Raising a lower bound a few operators at a time: 4 electrons in 4 orbitals of carbon suboxide, with one electron removed

Carbon suboxide (C₃O₂, SMILES O=C=C=C=O, with its heavy atoms numbered from the left). Bond lengths in Å: O1–C2, C4–O5 1.16; C2–C3, C3–C4 1.27. We keep 4 electrons in 4 delocalized RHF/6-31G orbitals, named by their main parts, and freeze the other 30. Filled in the mean field: 1 = π(O1–C2) − π(C4–O5), 2 = π(O1–C2) + π(C4–O5). Empty: 3 = π*(O1–C2–C3) − π*(C3–C4–O5), 4 = π*(O1–C2–C3) + π*(C3–C4–O5).

Let a_p and b_p remove an up and a down electron from orbital p, and E_pq = a_p†a_q + b_p†b_q. Then H = Σ h_pq E_pq + ½ Σ (pq|rs) (E_pq E_rs − δ_qr E_ps) is defined by these rounded integrals, with h_pq = h_qp and (pq|rs) = (qp|rs) = (rs|pq). Any others are set to zero. That can drop small repulsion integrals. With that and the rounding, this H is only a model of the active space. Energies are in millihartree.
h11 = −1534, h22 = −1507, h33 = −1089, h44 = −720, h13 = −79, h24 = −95
(11|11) = 373, (11|22) = 386, (11|33) = 342, (11|44) = 311, (22|22) = 407, (22|33) = 332, (22|44) = 294, (33|33) = 376, (33|44) = 369, (44|44) = 426
(12|12) = 257, (13|13) = 82, (14|14) = 44, (23|23) = 80, (24|24) = 46, (34|34) = 136
(11|13) = 47, (11|24) = 37, (22|13) = 74, (22|24) = 57, (33|13) = −21, (33|24) = −9, (44|13) = −49, (44|24) = −41
(12|14) = 36, (12|23) = 116, (12|34) = 147, (13|24) = 60, (14|23) = 49, (14|34) = −20, (23|34) = 33

Here we take one electron away, and keep the same orbitals and geometry.

E₀ is the lowest energy of this finite-basis H for N↑ = 2 up and N↓ = 1 down electrons. Write u_p = a_p†a_p and d_p = b_p†b_p for the occupations. ⟨H⟩ is linear in the moments, the expectation values of normal-ordered products, which make up the reduced density matrices (RDMs). As H is real, we can take the state to be real, so that a product and its adjoint have the same moment. Minimizing ⟨H⟩ over all values of the moments that meet a chosen set of necessary conditions is a semidefinite program, and gives a lower bound (the variational 2-RDM method, or bootstrap).

The N-representability conditions that we impose are:
- Sum rules: ⟨(N↑ − 2)X⟩ = ⟨(N↓ − 1)X⟩ = 0, where X is 1, a_p†a_q or b_p†b_q.
- Box bounds: a product of occupations has a moment between 0 and 1, and any other moment is within ±0.5.
- ⟨A†A⟩ ≥ 0 for each single operator A that is a product of one or two creators or annihilators.
- The square O†O has ⟨O†O⟩ ≥ 0 for every real combination O of the operators in a chosen basis, so that their moment matrix ⟨A†B⟩ is positive semidefinite. It has a block for each way of changing N↑ and N↓: a†a (with b†b and 1), a†b, b†a, aa, ba, bb, a†a†, a†b†, b†b†, a, b, a† and b†. Complete blocks give the P (pair), Q (hole pair) and G (particle–hole) conditions.

This H is small enough to diagonalize, so we do that first. To make a trial state, we take the main kets of the exact lowest state, and optimize and round their amplitudes. This trial state, which we don't normalize, gives an upper bound. In its kets, pq creates the singlet pair a_p†b_q† + a_q†b_p†, pp creates a_p†b_p†, and a lone p creates a_p†.
ψ = 500|11 2⟩ + 68|23 1⟩ − 66|33 2⟩ + 48|11 4⟩ − 35|12 3⟩ + 26|34 1⟩ + 21|22 4⟩ − 14|33 4⟩ − 12|44 2⟩
Its energy is U ≈ −3746.741. The orbitals hold 1.90, 0.99, 0.10 and 0.02 electrons, each rounded separately. By the gap we mean U minus the lower bound, and by a gain or loss a rise or fall of the lower bound. We also solve with complete blocks beforehand, and use that bound and E₀ to judge our progress and decide when to stop.

We start with the operators that come nearest to annihilating ψ, those whose ⟨A†A⟩ in ψ is under 0.1 times its average over all states with this number and spin:
Block a†a: a1†a2, a1†a3, a1†a4, a2†a4, a3†a4, u4, b1†b4, b2†b4, b3†b4, d4
Block a†b: all but a1†b3, a2†b2, a3†b1, a3†b3, a4†b1, a4†b2 and a4†b3
Block b†a: b1†a2, b1†a4, b2†a3, b2†a4, b3†a4, b4†a4
Block aa: a4a1, a4a2, a4a3
Block ba: all but b1a1, b2a1, b3a1, b1a2, b3a2, b2a3 and b3a3
Block a†a†: a1†a2†, a1†a3†, a2†a3†
Block a†b†: a1†b1†, a1†b2†, a1†b3†, a1†b4†, a2†b2†, a3†b1†
Block b†b†: b1†b2†, b1†b3†
Block a: a4
Block b: b4
Block a†: a1†
The bound is then −5748.

At each step we look for single operators or small groups that would rule out the current minimizer, and shortlist them, mainly by cheap estimates that use ψ. We try each candidate by solving again, and keep the one that raises the bound most per operator. Those that we show or work through are picked afterwards: the winner, and a sample that favours large gains and violations. Choices are made before rounding, and ties or very near ties are broken arbitrarily. Gains, losses and computed bounds follow from the rounded gaps, so a very small gain or loss shows as zero. Moments, matrix entries, weights and other diagnostics are each rounded from unrounded values, so they can disagree in the last digits, or show as zero when small. Numbers are computed in floating point unless they are called proved. Proved bounds are rounded outwards, and the windows between them come from the printed numbers. By the minimizer we mean the optimal moments, taken near their analytic centre if they aren't unique.

In tables, O combines the new operators, and perhaps some already in the basis, so that its square has a negative average at the minimizer.

Steps 1 to 8, showing only what we keep:
step | gap | add | O | ⟨O†O⟩ | in ψ | gain
1 | 2001 | a2†b2 | a1†b1 − a2†b2 | −1.0 | 0.07 | 322
2 | 1679 | a4†b3 | a2†b3 + a4†b3 | −1.0 | 0.02 | 267
3 | 1412 | a3†b1 | a2†b2 − a3†b1 | −1.0 | 0.58 | 206
4 | 1206 | a1†b3 | a1†b3 − a2†b2 | −1.0 | 0.01 | 219
5 | 987 | b1†b2 | b1†b4 − 0.9 b1†b2 − 0.9 b3†b4 | −1.2 | 0.02 | 213
6 | 774 | a3†b3 | a1†b3 + a3†b3 | −1.0 | <0.01 | 250
7 | 524 | a4†b1 | a4†b1 − 0.8 a1†b4 − 0.8 a2†b3 | −1.3 | 0.80 | 157
8 | 367 | a4†b2 | a4†b2 − 0.9 a1†b3 − 0.9 a3†b3 | −1.4 | 0.05 | 133

The dual solution is a certificate: it writes ⟨H⟩ as the bound plus nonnegative terms, such as weighted squares. A term's slack is its value in ψ, so the slacks add up to the gap and show where the bound, or ψ, falls short. In a tight certificate, an operator's square can therefore have a large weight only if the operator nearly annihilates ψ. A certificate's split into squares isn't unique, so squares that we quote in different places can come from different splits.

Step 9. The gap is 234.4. We try 48 candidates, and show 10.
Slack in each block or other part of the certificate, leaving out any that rounds to zero: box bounds 218, single operators 1, a†a 3, a†b 9, b†a 1, ba 2.
Terms with most slack, taking at most one from each block: 196(0.5 + ⟨b1†b3†b4b2⟩) has 98; 196(0.5 + ⟨a1†a3†a4a2⟩) has 96.
(a) The minimizer has ⟨a1†a2†a4a3⟩ = −0.5 (0.00 in ψ; coefficient 22 in ⟨H⟩, counting every term with this moment), ⟨u1⟩ = 0.95, ⟨u2⟩ = 0.91, ⟨u3⟩ = 0.08, ⟨u4⟩ = 0.06, ⟨u1u2⟩ = 0.86 and ⟨u3u4⟩ = 0.00. For O = a1†a2† + 0.5 a3†a4†,
⟨O†O⟩ = [1 − ⟨u1⟩ − ⟨u2⟩ + ⟨u1u2⟩] + 0.25[1 − ⟨u3⟩ − ⟨u4⟩ + ⟨u3u4⟩] + ⟨a1†a2†a4a3⟩ = 0.00 + 0.22 − 0.50 = −0.28, against 0.24 in ψ.
Adding a3†a4† would constrain ⟨a1†a2†a4a3⟩, whose box-bound term has slack 11. It gains 10.4.
(b) The minimizer has ⟨a1†a3†a4a2⟩ = −0.5 (−0.01 in ψ; coefficient 196 in ⟨H⟩). For O = a2†a1 + a3†a4,
⟨O†O⟩ = [⟨u1⟩ − ⟨u1u2⟩] + [⟨u4⟩ − ⟨u3u4⟩] + 2⟨a1†a3†a4a2⟩ = 0.09 + 0.06 − 1.00 = −0.85, against 0.047 in ψ.
Adding a2†a1 would constrain ⟨a1†a3†a4a2⟩, whose box-bound term has slack 96. It gains 97.1.
(c) The minimizer has ⟨b1†b3†b4b2⟩ = −0.5 (0.00 in ψ; coefficient 196 in ⟨H⟩), ⟨d1d3⟩ = 0 and ⟨d2d4⟩ = 0. For O = b3b1 + b4b2,
⟨O†O⟩ = ⟨d1d3⟩ + ⟨d2d4⟩ + 2⟨b1†b3†b4b2⟩ = 0.00 + 0.00 − 1.00 = −1.00, against 0 in ψ.
Adding b3b1 and b4b2 would constrain ⟨b1†b3†b4b2⟩, whose box-bound term has slack 98. They gain 98.0.
Gains from other candidates: a2†a3 → 92.1; a3†a1 → 8.3; a3†a2 → 9.4; a4†a3 → 89.9; b2†b3 → 96.3; b4†b3 → 91.0; a2†a4† → 76.4.
We keep a2†a1. The new certificate has a2†a1 in the square of a3†a4 + 0.85 b3†b4 + 0.45 b1†b2 + 0.36 a2†a1 + …, with weight 275, and its cross terms with a2†a1 supply all of the coefficient 196 of ⟨a1†a3†a4a2⟩ in ⟨H⟩.

Step 10. The gap is 137.3. We try 45 candidates.
Terms with most slack: 196(0.5 + ⟨b1†b3†b4b2⟩) has 98.
The off-diagonal moments that lower the minimizer's energy most, relative to ψ, are ⟨b1†b3†b4b2⟩ = −0.5 (0.00 in ψ; coefficient 196 in ⟨H⟩), ⟨a3†b2†b1a4⟩ = −0.11 (−0.02 in ψ; coefficient 294 in ⟨H⟩), ⟨a2†b2†b1a3⟩ = −0.08 (0.00 in ψ; coefficient 232 in ⟨H⟩) and ⟨a1†a2†a4a3⟩ = −0.5 (0.00 in ψ; coefficient 22 in ⟨H⟩).
As a check, we then solve for each operator not yet in block a†a, with these gains: the constant → 0.0; u1 → 0.0; u2 → 0.0; a2†a3 → 2.3; a3†a1 → 7.9; a3†a2 → 9.8; u3 → 0.1; a4†a1 → 0.2; a4†a2 → 9.5; a4†a3 → 1.3; d1 → 0.0; b1†b3 → 0.2; b2†b1 → 81.5; d2 → 0.2; b2†b3 → 96.5; b3†b1 → 11.4; b3†b2 → 10.6; d3 → 0.3; b4†b1 → 0.1; b4†b2 → 0.1; b4†b3 → 91.5.
And for each not yet in block b†a: b1†a1 → 0.0; b1†a3 → 4.5; b2†a1 → 0.1; b2†a2 → 0.1; b3†a1 → 0.0; b3†a2 → 0.2; b3†a3 → 0.0; b4†a1 → 0.0; b4†a2 → 0.0; b4†a3 → 0.0.
And for each not yet in block aa: a2a1 → 10.6; a3a1 → 0.0; a3a2 → 1.8.
And for each not yet in block ba: b1a1 → 0.3; b2a1 → 0.1; b3a1 → 2.0; b1a2 → 2.3; b3a2 → 3.7; b2a3 → 6.3; b3a3 → 2.8.
And for each not yet in block a†a†: a1†a4† → 1.8; a2†a4† → 0.0; a3†a4† → 10.6.
The best of these is also the best of our candidates. We keep b2†b3. The new certificate has b2†b3 in the square of b1†b4 − 0.56 b2†b3 − 0.19 a3†a4 − 0.16 a2†a1 + …, with weight 175, and its cross terms with b2†b3 supply all of the coefficient 196 of ⟨b1†b3†b4b2⟩ in ⟨H⟩.

Step 11. The gap is 40.8. We try 38 candidates, and show 7.
Terms with most slack: 22(0.5 + ⟨a1†a2†a4a3⟩) has 11; 22(0.5 + ⟨b1†b2†b4b3⟩) has 11; the square of a2†b3 + 0.81 a1†b4 − 0.55 a2†b1 − 0.21 a4†b1 + … with weight 333 has 3.1.
Off the diagonal, the energy is lowered most by ⟨a3†b2†b1a4⟩ = −0.11 (−0.02 in ψ; coefficient 294 in ⟨H⟩), ⟨a2†b2†b1a3⟩ = −0.07 (0.00 in ψ; coefficient 232 in ⟨H⟩), ⟨a1†a2†a4a3⟩ = −0.5 (0.00 in ψ; coefficient 22 in ⟨H⟩) and ⟨b1†b2†b4b3⟩ = −0.5 (0.00 in ψ; coefficient 22 in ⟨H⟩).
The minimizer has ⟨b1†b2†b4b3⟩ = −0.5 (0.00 in ψ; coefficient 22 in ⟨H⟩), ⟨d2⟩ = 0.27, ⟨d3⟩ = 0.04, ⟨d1d3⟩ = 0 and ⟨d2d4⟩ = 0. For O = b1†b3 + 0.8 b4†b2,
⟨O†O⟩ = [⟨d3⟩ − ⟨d1d3⟩] + 0.64[⟨d2⟩ − ⟨d2d4⟩] + 1.6⟨b1†b2†b4b3⟩ = 0.04 + 0.17 − 0.80 = −0.59, against 0.061 in ψ.
Adding b1†b3 and b4†b2 would constrain ⟨b1†b2†b4b3⟩, whose box-bound term has slack 11.0. They gain 10.9, and separately they gain 0.3 and 0.2.
Other candidates:
add | O | ⟨O†O⟩ | in ψ | gain
a2†a3 | a3†a4 + 0.7 a2†a3 + 0.6 b1†b2 − 0.6 b2†b3 | −0.028 | 0.012 | 2.0
a3†a1 | a2†a4 + 0.5 a3†a1 | −0.25 | 0.25 | 8.0
a3†a2 | a1†a4 − 0.5 a3†a2 | −0.24 | 0.24 | 10.5
a4†a2 | a1†a3 + 0.5 a4†a2 | −0.27 | 0.26 | 9.4
b3†b2 | b1†b4 − 0.8 b3†b2 | −0.61 | 0.029 | 11.7
a2a1 | a4a3 + 0.5 a2a1 | −0.28 | 0.24 | 10.6
We keep b3†b2. The new certificate has b3†b2 in the square of b3†b4 − 0.99 b1†b4 + 0.92 a3†a4 + 0.11 b3†b2 + …, with weight 103, and its cross terms with b3†b2 supply all of the coefficient 22 of ⟨b1†b2†b4b3⟩ in ⟨H⟩.

Step 12. The gap is 29.09. We try 37 candidates, and show 12.
Slack by part: box bounds 12.4, single operators 1.3, a†a 4.1, a†b 8.6, aa 0.1, ba 2.5, a†a† 0.1.
Terms with most slack: 22(0.5 + ⟨a1†a2†a4a3⟩) has 11; the square of a2†b3 + 0.83 a1†b4 − 0.57 a2†b1 + 0.28 a3†b4 + … with weight 311 has 3.1.
(a) The minimizer has ⟨a1†a2†a4a3⟩ = −0.5 (0.00 in ψ; coefficient 22 in ⟨H⟩), ⟨u1u2⟩ = 0.87 and ⟨u3u4⟩ = 0. For O = a4a3 + 0.5 a2a1,
⟨O†O⟩ = ⟨u3u4⟩ + 0.25⟨u1u2⟩ + ⟨a1†a2†a4a3⟩ = 0.00 + 0.22 − 0.50 = −0.28, against 0.24 in ψ.
Adding a2a1 would constrain ⟨a1†a2†a4a3⟩, whose box-bound term has slack 11.1. It gains 10.59.
(b) The minimizer has ⟨u1⟩ = 0.96, ⟨u2⟩ = 0.91, ⟨u3⟩ = 0.07 and ⟨u4⟩ = 0.06. For O = a1†a2† + 0.5 a3†a4†,
⟨O†O⟩ = [1 − ⟨u1⟩ − ⟨u2⟩ + ⟨u1u2⟩] + 0.25[1 − ⟨u3⟩ − ⟨u4⟩ + ⟨u3u4⟩] + ⟨a1†a2†a4a3⟩ = 0.00 + 0.22 − 0.50 = −0.28, against 0.24 in ψ.
Adding a3†a4† would constrain ⟨a1†a2†a4a3⟩, whose box-bound term has slack 11.1. It gains 10.59.
Gains from other candidates: a3†a1 → 7.63; a3†a2 → 10.44; a4†a2 → 9.26; b2†b1 → 1.87; b1†a3 → 4.16; a3a2 → 1.83; b3a2 → 2.61; b2a3 → 6.60; b2b1 and b4b3 → 0.10; a1†a4† → 1.83.
We keep a2a1.

Step 13. The gap is 18.50. We try 35 candidates, and show 9.
Terms with most slack: the square of a2†b3 + 0.82 a1†b4 − 0.53 a2†b1 + 0.3 a3†b4 + … with weight 320 has 3.0; the square of a3†a4 + 0.92 b3†b4 + 0.5 b1†b4 + 0.45 b1†b2 + … with weight 158 has 2.0; the square of b1a4 − 0.25 b3a4 + 0.13 b4a3 − 0.05 b4a1 with weight 207 has 1.9.
The minimizer has ⟨a3†b2†b1a4⟩ = −0.11 (−0.02 in ψ; coefficient 294 in ⟨H⟩), ⟨u3d2⟩ = 0 and ⟨u4d1⟩ = 0.00. For O = b2a3 + b1a4,
⟨O†O⟩ = ⟨u3d2⟩ + ⟨u4d1⟩ + 2⟨a3†b2†b1a4⟩ = 0.00 + 0.00 − 0.22 = −0.22, against 0.011 in ψ.
Adding b2a3 gains 7.75.
Other candidates:
add | O | ⟨O†O⟩ | in ψ | gain
u1 | a1†a3 − 0.3 d4 − 0.06 u1 | −0.0017 | 0.015 | 0.09
a2†a3, a4†a3, b2†b1 | a2†a3 + 0.8 a3†a4 + 0.8 a4†a3 + 0.6 b1†b2 + 0.3 b2†b1 | −0.10 | 0.039 | 9.09
b4†b2 | a1†a3 − 0.3 d4 + 0.1 b4†b2 | −0.0024 | 0.021 | 0.14
b1†a3 | b1†a3 − b2†a4 | −0.16 | 0.034 | 4.95
a3a2 | a3a2 + a4a3 | −0.058 | 0.014 | 1.92
b3a1 | b4a4 − 0.7 b3a1 − 0.6 b4a2 − 0.4 b1a3 | −0.011 | 0.0021 | 1.68
b3a2 | b1a4 + 0.5 b3a2 | −0.014 | 0.0047 | 2.49
b3b1, b4b2 | b3b1 + b4b2 | −0.039 | 0 | 2.28
We keep b2a3. The new certificate has b2a3 in the square of b1a4 + 0.5 b2a3 − 0.41 b4a3 + 0.22 b4a1 + …, with weight 138, and its cross terms with b2a3 supply 137 of the coefficient 294 of ⟨a3†b2†b1a4⟩ in ⟨H⟩.

Step 14. The gap is 10.75. We try 30 candidates, and show 9.
Terms with most slack: the square of a3†b4 + 0.86 a2†b3 − 0.52 a4†b3 + 0.36 a1†b4 + … with weight 189 has 2.5; the square of b3†b4 + 0.8 a3†a4 + 0.47 a2†a1 + 0.42 a1†a2 + … with weight 216 has 2.3.
(a) The minimizer has ⟨a3†b2†b1a4⟩ = −0.008 (−0.018 in ψ; coefficient 294 in ⟨H⟩), ⟨d1a2†a4⟩ = 0.113 (0.087 in ψ; coefficient 74 in ⟨H⟩), ⟨u3d2⟩ = 0.027 (0.039 in ψ), ⟨u2d1⟩ = 0.87, ⟨u4d1⟩ = 0.003 and ⟨a2†b1†b2a3⟩ = −0.19. For O = b2a3 − 0.9 b1a4 + 0.3 b1a2,
⟨O†O⟩ = ⟨u3d2⟩ + 0.81⟨u4d1⟩ + 0.09⟨u2d1⟩ − 1.8⟨a3†b2†b1a4⟩ + 0.6⟨a2†b1†b2a3⟩ − 0.54⟨d1a2†a4⟩ = 0.027 + 0.002 + 0.078 + 0.014 − 0.114 − 0.061 = −0.054, against 0.0005 in ψ.
Adding b1a2 gains 2.98.
(b) The minimizer has ⟨b1†b3†b4b2⟩ = −0.018 (0.000 in ψ; coefficient 196 in ⟨H⟩), ⟨d1d3⟩ = 0 and ⟨d2d4⟩ = 0. For O = b3b1 + b4b2,
⟨O†O⟩ = ⟨d1d3⟩ + ⟨d2d4⟩ + 2⟨b1†b3†b4b2⟩ = 0.000 + 0.000 − 0.036 = −0.036, against 0 in ψ.
Adding b3b1 and b4b2 gains 1.80.
(c) The minimizer has ⟨a1†b3†b4a4⟩ = 0.0111 (0.003 in ψ; coefficient −40 in ⟨H⟩), ⟨u1d3⟩ = 0.031 and ⟨u4d4⟩ = 0.0010. For O = b4a4 − 0.3 b3a1,
⟨O†O⟩ = ⟨u4d4⟩ + 0.09⟨u1d3⟩ − 0.6⟨a1†b3†b4a4⟩ = 0.0010 + 0.0028 − 0.0067 = −0.0029, against 0.00048 in ψ.
Adding b3a1 gains 1.65.
Gains from other candidates: a3†a2 → 1.31; b2†b1 → 1.70; b4†b3 → 1.71; b2†a2 → 0.38; a3a2 → 0.28; a2†a4† → 0.36.
We keep b1a2. To see why b2a3 and b1a2 go together, note that b2a3|23 1⟩ = −b1a2|11 2⟩ and b2a3|12 3⟩ = b1a2|11 2⟩. In ψ, |23 1⟩, |12 3⟩ and |11 2⟩ have amplitudes 68, −35 and 500, so they cancel in b2a3 + 0.21 b1a2. Its square averages to 0.00021 in ψ, against 0.039 for b2a3 alone. The new certificate has b1a2 in the square of b2a3 + 0.5 b3a4 + 0.42 b4a1 + 0.26 b1a2 + …, with weight 147, and its cross terms with b1a2 supply 75 of the coefficient 232 of ⟨a2†b1†b2a3⟩ in ⟨H⟩.

Step 15. The gap is 7.77. We try 25 candidates, and show 13.
Terms with most slack: the square of a3†b4 − 0.78 a4†b3 + 0.25 a1†b2 + 0.18 a2†b3 + … with weight 182 has 2.6; the square of b3†b4 + 0.9 a3†a4 + 0.52 a2†a1 + 0.49 a1†a2 + … with weight 214 has 2.0.
(a) The minimizer has ⟨b1†b3†b4b2⟩ = −0.015 (0.000 in ψ; coefficient 196 in ⟨H⟩), ⟨d1d3⟩ = 0 and ⟨d2d4⟩ = 0. For O = b3b1 + b4b2,
⟨O†O⟩ = ⟨d1d3⟩ + ⟨d2d4⟩ + 2⟨b1†b3†b4b2⟩ = 0.000 + 0.000 − 0.030 = −0.030, against 0 in ψ.
Adding b3b1 and b4b2 gains 1.38.
(b) The minimizer has ⟨a1†a3†a4a2⟩ = −0.026 (−0.009 in ψ; coefficient 196 in ⟨H⟩) and ⟨a3†b3†b4a4⟩ = −0.010 (0.003 in ψ; coefficient 272 in ⟨H⟩). For A = a3†a4, B = a2†a1, C = b4†b3 and D = b1†b2,
⟨A†A⟩ = ⟨u4⟩ − ⟨u3u4⟩ = 0.0199
⟨A†B⟩ = ⟨a1†a3†a4a2⟩ = −0.0257, ⟨B†B⟩ = ⟨u1⟩ − ⟨u1u2⟩ = 0.0636
⟨A†C⟩ = ⟨a3†b3†b4a4⟩ = −0.0097, ⟨B†C⟩ = ⟨a1†b4†b3a2⟩ = −0.0096, ⟨C†C⟩ = ⟨d3⟩ − ⟨d3d4⟩ = 0.0465
⟨A†D⟩ = ⟨a3†b2†b1a4⟩ = −0.0186, ⟨B†D⟩ = ⟨a1†b1†b2a2⟩ = 0.0007, ⟨C†D⟩ = ⟨b1†b3†b4b2⟩ = −0.0153, ⟨D†D⟩ = ⟨d2⟩ − ⟨d1d2⟩ = 0.073
So O = A + 0.4B + 0.4C + 0.3D has ⟨O†O⟩ = −0.0020, against 0.014 in ψ.
Adding b4†b3 gains 2.06.
Gains from other candidates: a2†a3 → 1.12; a3†a1 and b1†b3 → 0.73; a3†a2 → 0.84; a4†a1 → 0.46; a4†a3 → 1.08; b1†b3 → 0.13; b2†b1 → 1.33; a3a2 → 0.76; b1a1 and b3a3 → 4.10; b3a1 and b3a3 → 3.98; b4b1 and b3b2 → 1.38.
We keep b4†b3.

Step 16. The gap is 5.71. We try 25 candidates, and show 6.
Slack by part: a†a 2.6, a†b 2.7, aa 0.1, ba 0.3.
Terms with most slack: the square of b3†b4 + 0.84 a3†a4 + 0.54 a2†a1 + 0.48 a1†a2 + … with weight 223 has 2.2; the square of a4†b3 − 0.99 a3†b4 − 0.59 a1†b2 − 0.28 a2†b1 + … with weight 95 has 1.8.
Off the diagonal, the energy is lowered most by ⟨u2b1†b3⟩ = −0.153 (−0.132 in ψ; coefficient 148 in ⟨H⟩), ⟨a1†b1†b3a3⟩ = −0.138 (−0.122 in ψ; coefficient 164 in ⟨H⟩) and ⟨a1†a3†a4a2⟩ = −0.021 (−0.009 in ψ; coefficient 196 in ⟨H⟩).
add | O | ⟨O†O⟩ | in ψ | gain
b2†b1 | b2†b3 − 0.9 b1†b4 + 0.5 a2†a1 + 0.2 b2†b1 | −0.0083 | 0.0095 | 1.00
b3†b1 | a1†a3 + 0.15 b3†b1 | −0.0050 | 0.0050 | 0.09
a3a2 | a4a3 + 0.8 a3a2 + 0.1 a2a1 | −0.016 | 0.0055 | 0.22
b2a1 | b2a3 − 0.9 b1a4 + 0.5 b4a1 + 0.5 b3a4 + 0.35 b1a2 − 0.2 b2a1 | −0.0017 | 0.00093 | 0.09
b3a1, b3a3 | b3a1 − b3a3 − 0.9 b4a4 | −0.028 | 0.0008 | 2.69
b4b1, b3b2 | b4b1 + b3b2 | −0.020 | 0 | 0.45
We keep b3a1 and b3a3.

Step 17. The gap is 3.02. We try 23 candidates, and show 10.
Slack by part: a†a 1.98, a†b 0.74, aa 0.10, ba 0.16, a†a† 0.04.
Terms with most slack: the square of b3†b4 + 0.93 a3†a4 + 0.49 a2†a1 − 0.45 a1†a4 + … with weight 219 has 1.6.
Off the diagonal, the energy is lowered most by ⟨b1†b4†b3b2⟩ = −0.014 (0.000 in ψ; coefficient 174 in ⟨H⟩), ⟨a1†a3†a4a2⟩ = −0.018 (−0.009 in ψ; coefficient 196 in ⟨H⟩) and ⟨b1†b3†b4b2⟩ = −0.009 (0.000 in ψ; coefficient 196 in ⟨H⟩).
add | O | ⟨O†O⟩ | in ψ | gain
a3†a1, d1, b1†b3 | b1†b3 − b2†b4 + 0.2 d1 + 0.1 a3†a1 | −0.014 | 0.0085 | 0.95
a3†a2 | b3†b4 + 0.5 b1†b2 + 0.4 a1†a2 + 0.1 a3†a2 | −0.0036 | 0.0023 | 0.67
a4†a3 | a1†a4 − 0.9 a1†a2 + 0.3 b1†b2 − 0.2 a4†a3 − 0.2 b3†b2 | −0.0016 | 0.0062 | 0.12
b2†b1 | b1†b4 − 0.8 b2†b3 − 0.3 a2†a1 − 0.2 b1†b2 − 0.2 b4†b3 − 0.1 b2†b1 | −0.0066 | 0.0041 | 0.93
b3†b1 | a1†a3 + 0.6 a2†a4 + 0.2 u4 + 0.18 b3†b1 | −0.0013 | 0.016 | 0.01
a3a2 | a4a3 + 0.6 a3a2 + 0.1 a2a1 | −0.010 | 0.0043 | 0.30
b1a1 | b3a3 + 0.7 b2a4 + 0.6 b4a4 + 0.2 b1a1 | −0.0045 | 0.00060 | 0.49
b2a1, b3a2 | b1a4 + 0.6 b3a2 + 0.3 b2a1 | −0.0073 | 0.00046 | 0.66
b4b1, b3b2 | b4b1 + b3b2 | −0.029 | 0 | 0.95
a1†a4† | a1†a2† + 0.4 a1†a4† | −0.0045 | 0.0013 | 0.13
We keep b2†b1. Note that b2†b3|23 1⟩ = −b2†b1|11 2⟩. These kets have amplitudes 68 and 500 in ψ, so they cancel in b2†b3 + 0.14 b2†b1. Its square averages to 0.016 in ψ, against 0.036 for b2†b3 alone.

Step 18. The gap is 2.094. We try 23 candidates, and show 8.
Slack by part: a†a 1.41, a†b 0.47, aa 0.08, ba 0.10, a†a† 0.03.
Off the diagonal, the energy is lowered most by ⟨b1†b4†b3b2⟩ = −0.011 (0.000 in ψ; coefficient 174 in ⟨H⟩), ⟨a1†a3†a4a2⟩ = −0.016 (−0.009 in ψ; coefficient 196 in ⟨H⟩), ⟨a2†b1†b3a4⟩ = −0.061 (−0.049 in ψ; coefficient 120 in ⟨H⟩) and ⟨a2†b2†b1a3⟩ = −0.0027 (0.0000 in ψ; coefficient 232 in ⟨H⟩).
add | O | ⟨O†O⟩ | in ψ | gain
u2 | a2†a4 − 0.1 u2 | −0.00080 | 0.0016 | 0.017
a3†a2 | b3†b4 + 0.6 b1†b2 + 0.4 a1†a2 + 0.15 a3†a2 | −0.0059 | 0.0018 | 0.564
a4†a1 | a3†a4 + 0.9 b3†b4 + 0.6 b1†b2 + 0.4 a2†a1 − 0.3 b3†b2 + 0.06 a4†a1 | −0.0017 | 0.0036 | 0.862
a4†a3 | a1†a4 − 0.9 a1†a2 + 0.3 b1†b2 − 0.3 b3†b2 − 0.2 a4†a3 + 0.05 b2†b1 | −0.00075 | 0.0036 | 0.101
a3a2 | a4a3 + 0.6 a3a2 + 0.1 a2a1 | −0.0083 | 0.0043 | 0.294
b1a1 | b4a4 + 0.9 b3a3 + 0.15 b1a1 | −0.0022 | 0.00015 | 0.299
b2b1, b3b2 | b2b1 − b3b2 | −0.0069 | 0 | 0.516
b4b1, b3b2 | b4b1 + b3b2 | −0.022 | 0 | 0.720
We keep a4†a1.

Step 19. The gap is 1.232. We try 23 candidates, and show 9.
Terms with most slack: the square of b3†b4 + 0.69 b2†b3 + 0.67 a3†a4 + 0.56 a2†a1 + … with weight 236 has 0.44; the square of a1†b4 − 0.22 a4†b3 + 0.19 a2†b1 − 0.17 a3†b2 + … with weight 533 has 0.19.
(a) The minimizer has ⟨d2b1†b3⟩ = −0.0027 (0.0000 in ψ; coefficient −84 in ⟨H⟩), ⟨d1d2⟩ = 0 and ⟨d2d3⟩ = 0. For O = b2b1 − b3b2,
⟨O†O⟩ = ⟨d1d2⟩ + ⟨d2d3⟩ + 2⟨d2b1†b3⟩ = 0.0000 + 0.0000 − 0.0054 = −0.0054, against 0 in ψ.
Adding b2b1 and b3b2 gains 0.348.
(b) The minimizer has ⟨b1†b4†b3b2⟩ = −0.009 (0.000 in ψ; coefficient 174 in ⟨H⟩). For A = b3†b4, B = b1†b2, C = a1†a2 and D = a3†a2,
⟨A†A⟩ = ⟨d4⟩ − ⟨d3d4⟩ = 0.0042
⟨A†B⟩ = ⟨b1†b4†b3b2⟩ = −0.0092, ⟨B†B⟩ = ⟨d2⟩ − ⟨d1d2⟩ = 0.048
⟨A†C⟩ = ⟨a1†b4†b3a2⟩ = −0.0068, ⟨B†C⟩ = ⟨a1†b2†b1a2⟩ = 0.0139, ⟨C†C⟩ = ⟨u2⟩ − ⟨u1u2⟩ = 0.025
⟨A†D⟩ = ⟨a2†b3†b4a3⟩ = 0.007, ⟨B†D⟩ = ⟨a2†b1†b2a3⟩ = −0.186, ⟨C†D⟩ = −⟨u2a1†a3⟩ = −0.087, ⟨D†D⟩ = ⟨u2⟩ − ⟨u2u3⟩ = 0.93
So O = A + 0.6B + 0.4C + 0.16D has ⟨O†O⟩ = −0.0051, against 0.0020 in ψ.
Adding a3†a2 gains 0.624.
(c) The minimizer has ⟨b1†b4†b3b2⟩ = −0.009 (0.000 in ψ; coefficient 174 in ⟨H⟩) and ⟨d1d4⟩ = 0. For O = b4b1 + b3b2,
⟨O†O⟩ = ⟨d1d4⟩ + ⟨d2d3⟩ + 2⟨b1†b4†b3b2⟩ = 0.0000 + 0.0000 − 0.0180 = −0.0180, against 0 in ψ.
Adding b4b1 and b3b2 gains 0.511.
Gains from other candidates: the constant → 0.007; u1 and b3†b1 → 0.184; a3a2 → 0.279; b2a1 → 0.078; b2a1 and b3a2 → 0.360; a1†a4† → 0.146.
We keep a3†a2. Note that b1†b2|23 1⟩ = −a3†a2|11 2⟩ and b1†b2|12 3⟩ = a3†a2|11 2⟩. In ψ, |23 1⟩, |12 3⟩ and |11 2⟩ have amplitudes 68, −35 and 500, so they cancel in b1†b2 + 0.21 a3†a2. Its square averages to 0.0025 in ψ, against 0.040 for b1†b2 alone.

Step 20. The gap is 0.608. We try 22 candidates, and show 8.
Terms with most slack: the square of a1†b4 − 0.49 a2†b3 + 0.37 a3†b4 − 0.22 a4†b3 + … with weight 468 has 0.15; the square of b2†b3 + 0.85 b3†b4 − 0.8 b1†b4 + 0.78 a3†a4 + … with weight 126 has 0.12.
(a) The minimizer has ⟨a3†b3†b4a4⟩ = 0.0017 (0.0029 in ψ; coefficient 272 in ⟨H⟩), ⟨a1†b1†b4a4⟩ = −0.0251 (−0.0218 in ψ; coefficient 88 in ⟨H⟩), ⟨u1d1⟩ = 0.91, ⟨u3d3⟩ = 0.0172, ⟨u4d4⟩ = 0.0007 and ⟨a1†b1†b3a3⟩ = −0.123. For O = b4a4 + 0.8 b3a3 + 0.14 b1a1,
⟨O†O⟩ = ⟨u4d4⟩ + 0.64⟨u3d3⟩ + 0.0196⟨u1d1⟩ + 1.6⟨a3†b3†b4a4⟩ + 0.28⟨a1†b1†b4a4⟩ + 0.224⟨a1†b1†b3a3⟩ = 0.0007 + 0.0110 + 0.0178 + 0.0027 − 0.0070 − 0.0276 = −0.0024, against 0.00017 in ψ.
Adding b1a1 gains 0.267.
(b) The minimizer has ⟨u2u4⟩ = 0.0054 (0.0021 in ψ). For A = a2†a4 and B = 1,
⟨A†A⟩ = ⟨u4⟩ − ⟨u2u4⟩ = 0.00888
⟨A†B⟩ = ⟨a2†a4⟩ = 0.0959, ⟨B†B⟩ = 1
So O = A − 0.1B has ⟨O†O⟩ = −0.00030, against 0.0021 in ψ.
Adding the constant gains 0.037.
(c) The minimizer has ⟨a1†b2†b1a4⟩ = −0.0030 (0.0000 in ψ; coefficient 72 in ⟨H⟩), ⟨a2†b3†b1a4⟩ = −0.0132 (−0.0119 in ψ; coefficient 120 in ⟨H⟩), ⟨u1d2⟩ = 0.044, ⟨u2d3⟩ = 0.0330, ⟨u4d1⟩ = 0.0083 and ⟨a1†b2†b3a2⟩ = −0.0254. For O = b1a4 + 0.7 b3a2 + 0.4 b2a1,
⟨O†O⟩ = ⟨u4d1⟩ + 0.49⟨u2d3⟩ + 0.16⟨u1d2⟩ + 1.4⟨a2†b3†b1a4⟩ + 0.8⟨a1†b2†b1a4⟩ + 0.56⟨a1†b2†b3a2⟩ = 0.0083 + 0.0162 + 0.0070 − 0.0185 − 0.0024 − 0.0142 = −0.0036, against 0.00009 in ψ.
Adding b2a1 and b3a2 gains 0.304, and separately they gain 0.077 and 0.229.
Gains from other candidates: u2 and b3†b1 → 0.143; a3a2 → 0.124; b3a2 → 0.229; b2b1, b4b1 and b3b2 → 0.115; a1†a4† → 0.114.
We keep b1a1.

Step 21. The gap is 0.341. We try 22 candidates.
As a check, we then solve for each operator not yet in block a†a, with these gains: the constant → 0.027; u1 → 0.012; u2 → 0.031; a2†a3 → 0.095; a3†a1 → 0.000; u3 → 0.000; a4†a2 → 0.000; a4†a3 → 0.001; d1 → 0.013; b1†b3 → 0.000; d2 → 0.000; b3†b1 → 0.003; d3 → 0.000; b4†b1 → 0.046; b4†b2 → 0.000.
And for each not yet in block aa: a3a1 → 0.000; a3a2 → 0.108.
And for each not yet in block ba: b2a1 → 0.065; b3a2 → 0.054.
And for each not yet in block a†a†: a1†a4† → 0.105; a2†a4† → 0.000; a3†a4† → 0.000.
The best of these is also the best of our candidates. We keep a3a2. The new certificate has a3a2 in the square of a4a3 + 0.25 a3a2 + 0.17 a4a1 + …, with weight 115, and its cross terms with a3a2 supply −58 of the coefficient −84 of ⟨u3a2†a4⟩ in ⟨H⟩.

With 22 operators added, the bound is −3746.974 and the gap is 0.233. We stop here, because little is left to gain in this way.

Gains from completing one block: a†a → 0.174; b†a → 0.000; aa → 0.000; ba → 0.056; bb → 0.147; a†a† → 0.000; a†b† → 0.000; b†b† → 0.000.
Completing every block, which gives all of P, Q and G, would leave a gap of 0.043. Adding the T1 and T2 conditions as well, ⟨O†O + OO†⟩ ≥ 0 for every cubic O, would leave 0.043.

To see which of the first 18 choices still matter, we take each out of the final basis in turn:
operators | gain when added | loss if removed now
a2†b2 | 322 | 113.6
a4†b3 | 267 | 3.06
a3†b1 | 206 | 24.47
a1†b3 | 219 | 1.049
b1†b2 | 213 | 25.27
a3†b3 | 250 | 62.9
a4†b1 | 157 | 2.308
a4†b2 | 133 | 0.413
a2†a1 | 97.1 | 95.8
b2†b3 | 96.5 | 5.84
b3†b2 | 11.7 | 11.01
a2a1 | 10.59 | 0.049
b2a3 | 7.75 | 2.548
b1a2 | 2.98 | 1.178
b4†b3 | 2.06 | 0.155
b3a1, b3a3 | 2.69 | 2.176
b2†b1 | 0.93 | 0.953
a4†a1 | 0.862 | 0.710

The sum-of-squares certificate for the conditions that we chose, rounded to rational numbers and verified in exact arithmetic, proves E₀ ≥ −3746.974. These are some of its main squares:
weight | operator | slack
612 | a1†b3 + 0.15 a3†b3 − 0.11 a3†b1 − 0.09 a1†b1 + … | 0.0004
323 | a1†b1 − 0.57 a2†b2 − 0.37 a3†b3 − 0.17 a4†b2 + … | 0.022
199 | b3†b4 + 0.74 b2†b3 + 0.64 a1†a2 + 0.56 a2†a1 + … | 0.050
191 | a2†b2 − 0.77 a3†b3 − 0.31 a3†b1 − 0.17 a4†b4 + … | 0.004
187 | b3a4 + 0.46 b4a3 + 0.4 b2a3 + 0.29 b4a1 + … | 0.007
98 | b2a3 − 0.61 b4a3 − 0.19 b4a1 + 0.18 b1a2 | 0.001
Note that a1†b3|33 2⟩ = −a3†b1|11 2⟩. These kets have amplitudes −66 and 500 in ψ, so they cancel in a1†b3 − 0.13 a3†b1. Its square averages to 0.00022 in ψ, against 0.017 for a1†b3 alone.

With the trial state, we have proved −3746.974 ≤ E₀ ≤ −3746.740, a window of 0.234. Our earlier diagonalization gave E₀ ≈ −3746.784, so the lower bound is off by 0.190 and the upper by 0.044.